Local energies for a lattice exciton on an open chain of four sites

The bonds ⟨ij⟩ are 1–2, 2–3, 3–4. An electron hops with amplitude −t and a hole with −t′. They have energy U on the same site and V on bonded sites. Enclose the lowest eigenvalue E₀ for
  (a) t = 2 on 2–3 and 3 elsewhere; t′ = 4 on 2–3 and 3 elsewhere; U = −3; V = −2
  (b) t = 1 on 2–3 and 3 elsewhere; t′ = 4 on 2–3 and 2 elsewhere; U = −6; V = −2
  (c) t = 1; t′ = 3; U = −8; V = −2

Bounds are rounded outwards (lower ones down, upper ones up). Percentages come from the rounded numbers as printed.

(a) Let ψ depend on the particles' sites, in the order named. No off-diagonal element is positive, so by Perron–Frobenius some ground state is nonnegative and has every symmetry. Up to the site permutation (1 4)(2 3), the amplitudes (with their weights) are ψ₁ on [1,1] (2), ψ₂ on [1,2] (2), ψ₃ on [1,3] (2), ψ₄ on [1,4] (2), ψ₅ on [2,1] (2), ψ₆ on [2,2] (2), ψ₇ on [2,3] (2), ψ₈ on [2,4] (2). The weight w counts the configurations that share an amplitude. H is symmetric for the squared norm Σ wψ², and ⟨H⟩ = Σ wψ(Hψ)/Σ wψ². On the amplitudes, H acts as
  (Hψ)₁ = −3ψ₁ − 3ψ₂ − 3ψ₅
  (Hψ)₂ = −3ψ₁ − 2ψ₂ − 4ψ₃ − 3ψ₆
  (Hψ)₃ = −4ψ₂ − 3ψ₄ − 3ψ₇
  (Hψ)₄ = −3ψ₃ − 3ψ₈
  (Hψ)₅ = −3ψ₁ − 2ψ₅ − 3ψ₆ − 2ψ₈
  (Hψ)₆ = −3ψ₂ − 3ψ₅ − 3ψ₆ − 6ψ₇
  (Hψ)₇ = −3ψ₃ − 6ψ₆ − 2ψ₇ − 3ψ₈
  (Hψ)₈ = −3ψ₄ − 2ψ₅ − 3ψ₇
The row sums are −9, −12, −10, −6, −10, −15, −14, −8, so E₀ ≥ −15 (Gershgorin).

For any positive ψ, the lowest level is a weighted average of the entry-by-entry ratios Hψ/ψ, as the overlap of ψ with that nonnegative ground state shows. So the least ratio is a lower bound (Barta), while ⟨H⟩ is an upper bound. ψ = (3, 4, 3, 2, 4, 6, 5, 3) gives Hψ = (−33, −47, −37, −18, −41, −72, −64, −29), with ratios of about −11, −11.75, −12.33, −9, −10.25, −12, −12.8, −9.67. The least gives E₀ ≥ −64/5 = −12.8, and ⟨H⟩ = (−198 − 376 − 222 − 72 − 328 − 864 − 640 − 174)/(18 + 32 + 18 + 8 + 32 + 72 + 50 + 18) = −1437/124 ≤ −11.5887.

ψ = (3, 5, 4, 2, 4, 8, 7, 3) gives Hψ = (−36, −59, −47, −21, −47, −93, −83, −35), with ratios of about −12, −11.8, −11.75, −10.5, −11.75, −11.625, −11.86, −11.67. The least gives E₀ ≥ −12, and ⟨H⟩ = (−216 − 590 − 376 − 84 − 376 − 1488 − 1162 − 210)/(18 + 50 + 32 + 8 + 32 + 128 + 98 + 18) = −2251/192 ≤ −11.7239.

Hence −12 ≤ E₀ ≤ −11.7239, a gap of 3.2% of the trial energy's depth below the best unsymmetrized configuration (at −3). Numerically (uncertified) E₀ ≈ −11.7279, so the lower bound has 99% of the slack.

(b) Now
  (Hψ)₁ = −6ψ₁ − 2ψ₂ − 3ψ₅
  (Hψ)₂ = −2ψ₁ − 2ψ₂ − 4ψ₃ − 3ψ₆
  (Hψ)₃ = −4ψ₂ − 2ψ₄ − 3ψ₇
  (Hψ)₄ = −2ψ₃ − 3ψ₈
  (Hψ)₅ = −3ψ₁ − 2ψ₅ − 2ψ₆ − ψ₈
  (Hψ)₆ = −3ψ₂ − 2ψ₅ − 6ψ₆ − 5ψ₇
  (Hψ)₇ = −3ψ₃ − 5ψ₆ − 2ψ₇ − 2ψ₈
  (Hψ)₈ = −3ψ₄ − ψ₅ − 2ψ₇
The row sums are −11, −11, −9, −5, −8, −16, −12, −6, so E₀ ≥ −16.

ψ = (2, 3, 3, 1, 2, 5, 4, 2) gives Hψ = (−24, −37, −26, −12, −22, −63, −46, −13), with ratios of about −12, −12.33, −8.67, −12, −11, −12.6, −11.5, −6.5. The least gives E₀ ≥ −63/5 = −12.6, and ⟨H⟩ = (−96 − 222 − 156 − 24 − 88 − 630 − 368 − 52)/(8 + 18 + 18 + 2 + 8 + 50 + 32 + 8) = −409/36 ≤ −11.3611.

ψ = (8, 11, 8, 3, 7, 20, 14, 4) gives Hψ = (−91, −130, −92, −28, −82, −237, −160, −44), with ratios of about −11.375, −11.82, −11.5, −9.33, −11.71, −11.85, −11.43, −11. The least gives E₀ ≥ −11.85, and ⟨H⟩ = (−1456 − 2860 − 1472 − 168 − 1148 − 9480 − 4480 − 352)/(128 + 242 + 128 + 18 + 98 + 800 + 392 + 32) ≤ −11.6517.

Hence −11.85 ≤ E₀ ≤ −11.6517, a gap of 3.5% of the trial energy's depth below the best unsymmetrized configuration (at −6). Numerically E₀ ≈ −11.6635, so the lower bound has 94% of the slack.

(c) Now
  (Hψ)₁ = −8ψ₁ − 3ψ₂ − ψ₅
  (Hψ)₂ = −3ψ₁ − 2ψ₂ − 3ψ₃ − ψ₆
  (Hψ)₃ = −3ψ₂ − 3ψ₄ − ψ₇
  (Hψ)₄ = −3ψ₃ − ψ₈
  (Hψ)₅ = −ψ₁ − 2ψ₅ − 3ψ₆ − ψ₈
  (Hψ)₆ = −ψ₂ − 3ψ₅ − 8ψ₆ − 4ψ₇
  (Hψ)₇ = −ψ₃ − 4ψ₆ − 2ψ₇ − 3ψ₈
  (Hψ)₈ = −ψ₄ − ψ₅ − 3ψ₇
The row sums are −12, −9, −7, −4, −7, −16, −10, −5, so E₀ ≥ −16.

ψ = (2, 2, 1, 1, 2, 4, 2, 1) gives Hψ = (−24, −17, −11, −4, −19, −48, −24, −9), with ratios −12, −8.5, −11, −4, −9.5, −12, −12, −9. The least gives E₀ ≥ −12, and ⟨H⟩ = (−96 − 68 − 22 − 8 − 76 − 384 − 96 − 18)/(8 + 8 + 2 + 2 + 8 + 32 + 8 + 2) = −384/35 ≤ −10.9714.

ψ = (6, 5, 3, 2, 6, 16, 8, 3) gives Hψ = (−69, −53, −29, −12, −69, −183, −92, −32), with ratios of about −11.5, −10.6, −9.67, −6, −11.5, −11.44, −11.5, −10.67. The least gives E₀ ≥ −23/2 = −11.5, and ⟨H⟩ = (−828 − 530 − 174 − 48 − 828 − 5856 − 1472 − 192)/(72 + 50 + 18 + 8 + 72 + 512 + 128 + 18) = −4964/439 ≤ −11.3075.

Hence −11.5 ≤ E₀ ≤ −11.3075, a gap of 5.8% of the trial energy's depth below the best unsymmetrized configuration (at −8). Numerically E₀ ≈ −11.3577, so the lower bound has 74% of the slack.